From DQG towards DQG+T1+T2, one inequality at a time: BNC with B–N at 2.8 Å, (6e, 6o)

The model geometry is linear, with these bond lengths in Å: B–N 1.42; C–N 1.19. From there B–N is set to 2.8 Å, the pieces moving rigidly. H is the Coulomb Hamiltonian of 6 electrons in the 6 natural orbitals of a ¹A₁ CASSCF/def2-SVP solution, with 6 inner orbitals (5 a₁, 1 b₂) kept full. This finite model is defined by its integrals in double precision, and its lower bounds say nothing about the continuum.

Orbitals (C2v labels; main atomic weights):
1 (b₁): π(C–N); N 2p 64%, C 2p 34%
2 (a₁): σ(B–N); N 2p 51%, N 2s 26%
3 (a₁): B 2sσ
4 (b₂), 5 (b₁): B 2pπ
6 (a₁): σ*(B–N); B 2p 66%, N 2p 11%, non-valence 17%

The determinant Φ with occupations |222000⟩ lies at −116.6150 hartree. E is H's lowest singlet eigenvalue, in millihartree (mEh) from there, and −E will be called the correlation energy. Starting from the DQG lower bound, how much does each short violated inequality of type T1 or T2 buy?

Energy bounds are rounded outwards (lower ones down, upper ones up). The gaps and percentages that follow come from the printed numbers.

⟨H⟩ is linear in the one- and two-electron density matrices (the moments), so its minimum under conditions that every state obeys is a lower bound, here certified in interval arithmetic. The minimizing moments are called the optimum. With annihilators a, occupations n = a†a and their total N, ⟨B†B⟩ ≥ 0 for any linear combination B of monomials aa (D), a†a† (Q) or a†a (G). For aaa (T1) or a†aa (T2), the three-electron terms cancel in ⟨B†B + BB†⟩ ≥ 0. The moments are spin-invariant, and obey the sum rules ⟨X(N − 6)⟩ = ⟨XS_z⟩ = 0 for X = 1 or a†a.

Full CI (56 ¹A₁ functions) gives a state Ψ with the leading weights |222000⟩ 0.907, |220200⟩ 0.034, |220020⟩ 0.032, |202002⟩ 0.018, |211002⟩ 0.0019, |112011⟩ 0.0018 and occupations 1.997, 1.954, 1.858, 0.071, 0.069, 0.050. Ψ proves E ≤ −66.6378 and is numerically exact, so a lower bound's gap to that is its own slack. DQG gives E ≥ −71.16, a gap of 6.8% of the correlation energy, and DQG+T1+T2 gives E ≥ −66.6590 (0.032%, in 0.4 s). Each step below finds a few monomials that expose a violation in the last optimum, imposes the condition on all their combinations (a small block of its matrix), and minimizes again. Progress is given as a share of the way from DQG to DQG+T1+T2. Moments are uncertified, and those of the DQG optimum include the occupations 1.990, 1.948, 1.846, 0.079, 0.078, 0.059.

Step 1. The optimum violates T2 on orbitals 2 [σ(B–N)], 3 [B 2sσ] and 6 [σ*(B–N)]. Take B₁ = a†₆↓a₃↑a₂↑ and B₂ = a†₃↓a₆↑a₂↑ (braces are anticommutators).
rounded mean of | Ψ | DQG
{B₁†, B₁} = n₂↑n₃↑(1−n₆↓) + (1−n₂↑)(1−n₃↑)n₆↓ = n₆↓ + n₂↑n₃↑ − n₂↑n₆↓ − n₃↑n₆↓ | 0.908 | 0.912
{B₂†, B₂} = n₂↑(1−n₃↓)n₆↑ + (1−n₂↑)n₃↓(1−n₆↑) | 0.002 | 0.001
{B₁†, B₂} = −[n₂↑ + (1−n₂↑)]a†₃↑a†₃↓a₆↓a₆↑ = −a†₃↑a†₃↓a₆↓a₆↑ | 0.039 | 0.081
In the last column the cross term's size exceeds the Cauchy–Schwarz limit √(0.912×0.001) = 0.030. For B = B₁ − 8B₂, ⟨B†B + BB†⟩ = 0.912 + 64×0.001 − 16×0.081 = −0.320, against 0.412 in Ψ. Then E ≥ −70.73, up by 0.43, and 9.6% of the way.

Step 2. The optimum violates T1 on orbitals 2 [σ(B–N)], 3 [B 2sσ] and 6 [σ*(B–N)]. Take B₁ = a₆↑a₂↓a₂↑ and B₂ = a₆↑a₃↑a₂↓.
rounded mean of | Ψ | after step 1
{B₁†, B₁} = n₂↑n₂↓n₆↑ + (1−n₂↑)(1−n₂↓)(1−n₆↑) = 1 − n₂↑ − n₂↓ − n₆↑ + n₂↑n₂↓ + n₂↑n₆↑ + n₂↓n₆↑ | 0.0020 | 0.0012
{B₂†, B₂} = n₂↓n₃↑n₆↑ + (1−n₂↓)(1−n₃↑)(1−n₆↑) | 0.0025 | 0.0010
{B₁†, B₂} = −[n₂↓n₆↑ − (1−n₂↓)(1−n₆↑)]a†₂↑a₃↑ = (1 − n₂↓ − n₆↑)a†₂↑a₃↑ | 0.0017 | 0.0037
In the last column the cross term's size exceeds the Cauchy–Schwarz limit √(0.0012×0.0010) = 0.0011. For B = B₁ − B₂, ⟨B†B + BB†⟩ = 0.0012 + 0.0010 − 2×0.0037 = −0.0052, against 0.0011 in Ψ. Then E ≥ −70.59, up by 0.14, and 13% of the way.

Step 3. The optimum violates T2 on orbitals 2 [σ(B–N)], 5 [B 2pπ] and 6 [σ*(B–N)]. Take B₁ = a†₆↓a₅↑a₂↑ and B₂ = a†₅↓a₆↑a₂↑.
rounded mean of | Ψ | after step 2
{B₁†, B₁} = n₂↑n₅↑(1−n₆↓) + (1−n₂↑)(1−n₅↑)n₆↓ = n₆↓ + n₂↑n₅↑ − n₂↑n₆↓ − n₅↑n₆↓ | 0.0527 | 0.0443
{B₂†, B₂} = n₂↑(1−n₅↓)n₆↑ + (1−n₂↑)n₅↓(1−n₆↑) | 0.0031 | 0.0011
{B₁†, B₂} = −[n₂↑ + (1−n₂↑)]a†₅↑a†₅↓a₆↓a₆↑ = −a†₅↑a†₅↓a₆↓a₆↑ | −0.0065 | −0.0134
In the last column the cross term's size exceeds the Cauchy–Schwarz limit √(0.0443×0.0011) = 0.0070. For B = B₁ + 3B₂, ⟨B†B + BB†⟩ = 0.0443 + 9×0.0011 − 6×0.0134 = −0.0262, against 0.0416 in Ψ. Then E ≥ −70.58, up by 0.01, and 13% of the way.

Step 4. The optimum violates T1 on orbitals 3 [B 2sσ], 4, 5 [B 2pπ] and 6 [σ*(B–N)]. Take B₁ = a₆↓a₆↑a₅↑, B₂ = a₅↑a₄↓a₄↑ and B₃ = a₅↑a₃↓a₃↑.
rounded mean of | Ψ | after step 3
{B₁†, B₁} = n₅↑n₆↑n₆↓ + (1−n₅↑)(1−n₆↑)(1−n₆↓) = 1 − n₅↑ − n₆↑ − n₆↓ + n₅↑n₆↑ + n₅↑n₆↓ + n₆↑n₆↓ | 0.942 | 0.947
{B₂†, B₂} = n₄↑n₄↓n₅↑ + (1−n₄↑)(1−n₄↓)(1−n₅↑) | 0.930 | 0.918
{B₃†, B₃} = n₃↑n₃↓n₅↑ + (1−n₃↑)(1−n₃↓)(1−n₅↑) | 0.037 | 0.040
{B₁†, B₂} = [n₅↑ + (1−n₅↑)]a†₆↑a†₆↓a₄↓a₄↑ = a†₆↑a†₆↓a₄↓a₄↑ | 0.007 | 0.014
{B₁†, B₃} = [n₅↑ + (1−n₅↑)]a†₆↑a†₆↓a₃↓a₃↑ = a†₆↑a†₆↓a₃↓a₃↑ | −0.039 | −0.069
{B₂†, B₃} = [n₅↑ + (1−n₅↑)]a†₄↑a†₄↓a₃↓a₃↑ = a†₄↑a†₄↓a₃↓a₃↑ | −0.179 | −0.191
For B = B₁ + 2B₂ + 10B₃, the last column gives ⟨B†B + BB†⟩ = 0.947 + 4×0.918 + 100×0.040 + 4×0.014 − 20×0.069 − 40×0.191 = −0.345, against 0.450 in Ψ. Then E ≥ −70.41, up by 0.17, and 17% of the way.

Step 5. The optimum violates T1 on orbitals 3 [B 2sσ], 4, 5 [B 2pπ] and 6 [σ*(B–N)]. Take B₁ = a₆↓a₆↑a₄↑, B₂ = a₅↓a₅↑a₄↑ and B₃ = a₄↑a₃↓a₃↑.
rounded mean of | Ψ | after step 4
{B₁†, B₁} = n₄↑n₆↑n₆↓ + (1−n₄↑)(1−n₆↑)(1−n₆↓) = 1 − n₄↑ − n₆↑ − n₆↓ + n₄↑n₆↑ + n₄↑n₆↓ + n₆↑n₆↓ | 0.940 | 0.946
{B₂†, B₂} = n₄↑n₅↑n₅↓ + (1−n₄↑)(1−n₅↑)(1−n₅↓) | 0.929 | 0.914
{B₃†, B₃} = n₃↑n₃↓n₄↑ + (1−n₃↑)(1−n₃↓)(1−n₄↑) | 0.034 | 0.035
{B₁†, B₂} = [n₄↑ + (1−n₄↑)]a†₆↑a†₆↓a₅↓a₅↑ = a†₆↑a†₆↓a₅↓a₅↑ | 0.006 | 0.013
{B₁†, B₃} = [n₄↑ + (1−n₄↑)]a†₆↑a†₆↓a₃↓a₃↑ = a†₆↑a†₆↓a₃↓a₃↑ | −0.039 | −0.070
{B₂†, B₃} = [n₄↑ + (1−n₄↑)]a†₅↑a†₅↓a₃↓a₃↑ = a†₅↑a†₅↓a₃↓a₃↑ | −0.174 | −0.181
For B = B₁ + 2B₂ + 9B₃, the last column gives ⟨B†B + BB†⟩ = 0.946 + 4×0.914 + 81×0.035 + 4×0.013 − 18×0.070 − 36×0.181 = −0.287, against 0.468 in Ψ. Then E ≥ −69.87, up by 0.54, and 29% of the way.

Step 6. The optimum violates T2 on orbitals 2 [σ(B–N)], 3 [B 2sσ] and 6 [σ*(B–N)]. Take B₁ = a†₃↓a₆↑a₂↑ and B₂ = a†₆↓a₆↑a₂↑.
rounded mean of | Ψ | after step 5
{B₁†, B₁} = n₂↑(1−n₃↓)n₆↑ + (1−n₂↑)n₃↓(1−n₆↑) = n₃↓ − n₂↑n₃↓ + n₂↑n₆↑ − n₃↓n₆↑ | 0.0017 | 0.0050
{B₂†, B₂} = n₂↑n₆↑(1−n₆↓) + (1−n₂↑)(1−n₆↑)n₆↓ | 0.0003 | −0.0006
{B₁†, B₂} = −[n₂↑n₆↑ − (1−n₂↑)(1−n₆↑)]a†₆↓a₃↓ = (1 − n₂↑ − n₆↑)a†₆↓a₃↓ | 0.0000 | 0.0032
The last column's −0.0006 for B₂ is already impossible, and the cross term makes it worse. For B = B₁ − 2B₂, ⟨B†B + BB†⟩ = 0.0050 − 4×0.0006 − 4×0.0032 = −0.0102, against 0.0029 in Ψ. Then E ≥ −69.66, up by 0.21, and 33% of the way.

Step 7. The optimum violates T1 on orbitals 1 [π(C–N)], 3 [B 2sσ], 4, 5 [B 2pπ] and 6 [σ*(B–N)]. Take B₁ = a₆↓a₄↑a₁↑ and B₂ = a₅↑a₄↑a₃↓.
rounded mean of | Ψ | after step 6
{B₁†, B₁} = n₁↑n₄↑n₆↓ + (1−n₁↑)(1−n₄↑)(1−n₆↓) = 1 − n₁↑ − n₄↑ − n₆↓ + n₁↑n₄↑ + n₁↑n₆↓ + n₄↑n₆↓ | 0.0013 | 0.0035
{B₂†, B₂} = n₃↓n₄↑n₅↑ + (1−n₃↓)(1−n₄↑)(1−n₅↑) | 0.0027 | 0.0008
{B₁†, B₂} = [n₄↑ + (1−n₄↑)]a†₁↑a†₆↓a₅↑a₃↓ = a†₁↑a†₆↓a₅↑a₃↓ | −0.0011 | −0.0041
In the last column the cross term's size exceeds the Cauchy–Schwarz limit √(0.0035×0.0008) = 0.0017. For B = B₁ + B₂, ⟨B†B + BB†⟩ = 0.0035 + 0.0008 − 2×0.0041 = −0.0039, against 0.0018 in Ψ. Then E ≥ −69.62, up by 0.04, and 34% of the way.

Step 8. The optimum violates T2 on orbitals 2 [σ(B–N)], 3 [B 2sσ] and 6 [σ*(B–N)]. Take B₁ = a†₆↓a₆↑a₃↑ and B₂ = a†₃↓a₃↑a₂↑.
rounded mean of | Ψ | after step 7
{B₁†, B₁} = n₃↑n₆↑(1−n₆↓) + (1−n₃↑)(1−n₆↑)n₆↓ = n₆↓ + n₃↑n₆↑ − n₃↑n₆↓ − n₆↑n₆↓ | 0.0009 | 0.0016
{B₂†, B₂} = n₂↑n₃↑(1−n₃↓) + (1−n₂↑)(1−n₃↑)n₃↓ | 0.0003 | 0.0000
{B₁†, B₂} = −[n₃↑ + (1−n₃↑)]a†₃↓a†₆↑a₆↓a₂↑ = −a†₃↓a†₆↑a₆↓a₂↑ | 0.0004 | 0.0020
In the last column B₂ has a mean square of about zero, which by Cauchy–Schwarz leaves no room for such a cross term. For B = B₁ − B₂, ⟨B†B + BB†⟩ = 0.0016 + 0.0000 − 2×0.0020 = −0.0024, against 0.0004 in Ψ. Then E ≥ −69.50, up by 0.12, and 37% of the way.

Some later steps, taken in the same way:
step | type | the block's lowest eigenvalue | E ≥ | of the way | gap over −E
10 | T2 | −0.0011 | −69.35 | 40% | 4.1%
15 | T2 | −0.0012 | −69.13 | 45% | 3.7%
20 | T1 | −0.00065 | −68.64 | 56% | 3.0%
30 | T1 | −0.00029 | −68.32 | 63% | 2.5%
40 | T2 | −0.00030 | −68.13 | 67% | 2.2%

At step 10, withdrawing the block of step 1, 2, 3, 4, 5, 6, 7 or 8 would cost 0.04, 0.27, under 0.01, 0.35, 0.65, 0.15, under 0.01 or 0.14 mEh. After step 40, the whole matrices still have an eigenvalue of −0.0022 in T1 and −0.0045 in T2.